Heat-bath dynamics of a lattice gas with excluded distances

Each site of an infinite chain is empty (0) or holds a particle (1). There may be no pair of particles at distance 3. A configuration's weight has a factor 2 for each particle, 1/2 for each pair of particles at distance 1 and 1/2 for each pair of particles at distance 2. At rate 1 each site is redrawn given all the others. Bound the generator's gap Δ in equilibrium.

All bounds are rounded outwards (lower ones down, upper ones up). The percentage width comes from the printed bounds, as does the percentage after “at least”, which is rounded down.

Minus the generator is H = Σhᵢ, with projectors hᵢ = 1 − (conditional average over site i). In each context, with a dot for that site, the odds of 0:1 are
1:2 in 000·000
1:1 in 000·010 000·100 001·000 010·000
2:1 in 000·110 001·100 010·010 011·000
Elsewhere its value is forced.
The moves connect all fillings of 4 or more sites, so only constants are invariant.

Path coupling gives Δ ≥ κ if a one-site difference between two copies always heals faster, by κ, than it spreads. It spreads to a neighbour at the difference of that neighbour's two flip rates. The worst contexts, one for each net rate:
context | healing rate | spreading rates at offsets −3,−2,−1,1,2,3 | net
000000·000011 | 1 | 2/3, 1/6, 1/6, 1/6, 0, 0 | −1/6
000000·000001 | 1 | 2/3, 1/6, 1/6, 1/6, 1/6, 0 | −1/3
000001·000010 | 1 | 1/2, 1/6, 1/6, 1/6, 0, 1/2 | −1/2
000000·000010 | 1 | 2/3, 1/6, 1/6, 1/6, 0, 1/2 | −2/3
000000·000000 | 1 | 2/3, 1/6, 1/6, 1/6, 1/6, 2/3 | −1
So it fails.

H² is H plus anticommutators, and only nearby ones can be negative. They obey {hᵢ,hⱼ} ≥ −c(hᵢ + hⱼ), with c the largest canonical correlation below 1 between the two sites, given the rest. The leading cases at each distance, one for each nonzero value:
context | joint weights | c²
000··000 | [[1,2], [2,2]] | 2²/(3·4·3·4) = 1/36
000·0·000 | [[1,2], [2,2]] | 2²/(3·4·3·4) = 1/36
000·00·000 | [[1,2], [2,0]] | 4²/(3·2·3·2) = 4/9
000·00·010 | [[1,1], [2,0]] | 2²/(2·2·3·1) = 1/3
000·00·110 | [[2,1], [4,0]] | 4²/(3·4·6·1) = 2/9
000·01·000 | [[1,1], [1,0]] | 1²/(2·1·2·1) = 1/4
000·01·100 | [[2,1], [2,0]] | 2²/(3·2·4·1) = 1/6
So c ≤ 1/6, 1/6 and 2/3 at distances 1, 2 and 3: H² ≥ (1 − 2Σc)H has coefficient −1 and fails.

The transfer matrix on 000, 001, 010, 011, 100, 101, 110, 111 is [[2,4,0,0,0,0,0,0], [0,0,2,2,0,0,0,0], [0,0,0,0,2,2,0,0], [0,0,0,0,0,0,2,1], [2,0,0,0,0,0,0,0], [0,0,2,0,0,0,0,0], [0,0,0,0,2,0,0,0], [0,0,0,0,0,0,2,0]]/2. From x⁸ − x⁷ − x⁶ + x⁵ − 2x⁴ − 2x³ − x² + 2x + 1 = 0 its top eigenvalue is 1.778, with left vector (1, 1.125, 0.9260, 0.6329, 0.7776, 0.5209, 0.4562, 0.1780) and right (1, 0.3888, 0.4630, 0.2281, 0.5626, 0.2605, 0.3165, 0.1780). Unrounded, these give P(0000) = 0.2038, P(0001) = 0.1585, P(0010) = 0.1062, P(0011) = 0.0523, P(0100) = 0.1062, P(0101) = 0.0492, P(0110) = 0.0408, P(0111) = 0.0115, P(1000) = 0.1585, P(1010) = 0.0492, P(1100) = 0.0523, P(1110) = 0.0115.

Upper bounds. A test function Σₓe^(ikx)uₓ gives Δ ≤ f/S, its Dirichlet form over its variance, per site. Below, [w] is 1 where the string w occurs and 0 elsewhere. For u = [0] at k = π, f sums probability × rate × |change|² over one direction of each move that contributes: (1→0)11 0.0115 × 2/3 × 1; 0(1→0)10 0.0408 × 1/2 × 1; 00(1→0)00 0.0726 × 1/3 × 1; 00(1→0)01 0.0336 × 1/2 × 1; 10(1→0)00 0.0336 × 1/2 × 1; 10(1→0)01 0.0156 × 2/3 × 1; 1(1→0)1 0.0115 × 2/3 × 1; 01(1→0)0 0.0408 × 1/2 × 1; 11(1→0) 0.0115 × 2/3 × 1. S is the Fourier sum of the covariances at all distances, and both come from unrounded values. The best few distinct bounds from each length of string, with k the best multiple of π/2 or π/3 for each u:
u | mean | covariance at distance 0, 1, … | k | S | f | Δ ≤
[0] | 0.729 | 0.198, −0.00990, −0.0130 | π | 0.4245 | 0.1320 | 0.311
[00] | 0.521 | 0.250, 0.0911, −0.0674 | π/3 | 0.753 | 0.261 | 0.347
[01] | 0.208 | 0.165, −0.0431, 0.00604 | π | 0.458 | 0.188 | 0.411
[000] | 0.362 | 0.231, 0.0725, −0.0166 | π/3 | 0.596 | 0.264 | 0.443
[010] | 0.155 | 0.131, −0.0241, 0.0250 | π | 0.3979 | 0.1396 | 0.351
[0001] | 0.159 | 0.133, −0.0251, −0.0251, −0.0251 | π/3 | 0.21167 | 0.11305 | 0.535
Optimizing u on 4, 5, 6, 7, 9 sites (4, 6, 9, 18, 50 parameters, 0.08 s) gives Δ ≤ 0.308, 0.307, 0.307, 0.292, 0.291 at k = π.

Lower bounds. Let εₘ be the least nonzero level of m consecutive terms with the worst fixed boundary. Terms more than 3 apart commute, so their products are ≥ 0, and ‖h‖ ≤ 1. Squaring the block and adding its translates, as Knabe did, then gives Δ ≥ (mεₘ − 3²)/(m − 3), which no length below makes positive. A semidefinite program also finds a γ for which H² − γH splits into positive m-term pieces and positive distant products, so Δ ≥ γ.
m | largest matrix | εₘ ≥ | that boundary | unknowns in the program | γ | seconds
4 | 12 | 0.4666 | 000…000 | 109 | fails (≈ −0.024) | 0.07
5 | 18 | 0.4085 | 000…000 | 341 | fails (≈ −0.0094) | 0.2
6 | 27 | 0.4085 | 000…001 | 974 | 0.00195 | 0.9
7 | 45 | 0.3912 | 001…010 | 2660 | 0.231 | 6
8 | 75 | 0.3588 | 001…100 | 7198 | 0.237 | 71
9 | 125 | 0.3675 | 000…100 | – | not run | 0.1

So 0.237 ≤ Δ ≤ 0.291, a width of 19% of the upper bound. The level ε₉ exceeds Δ by at least 26%.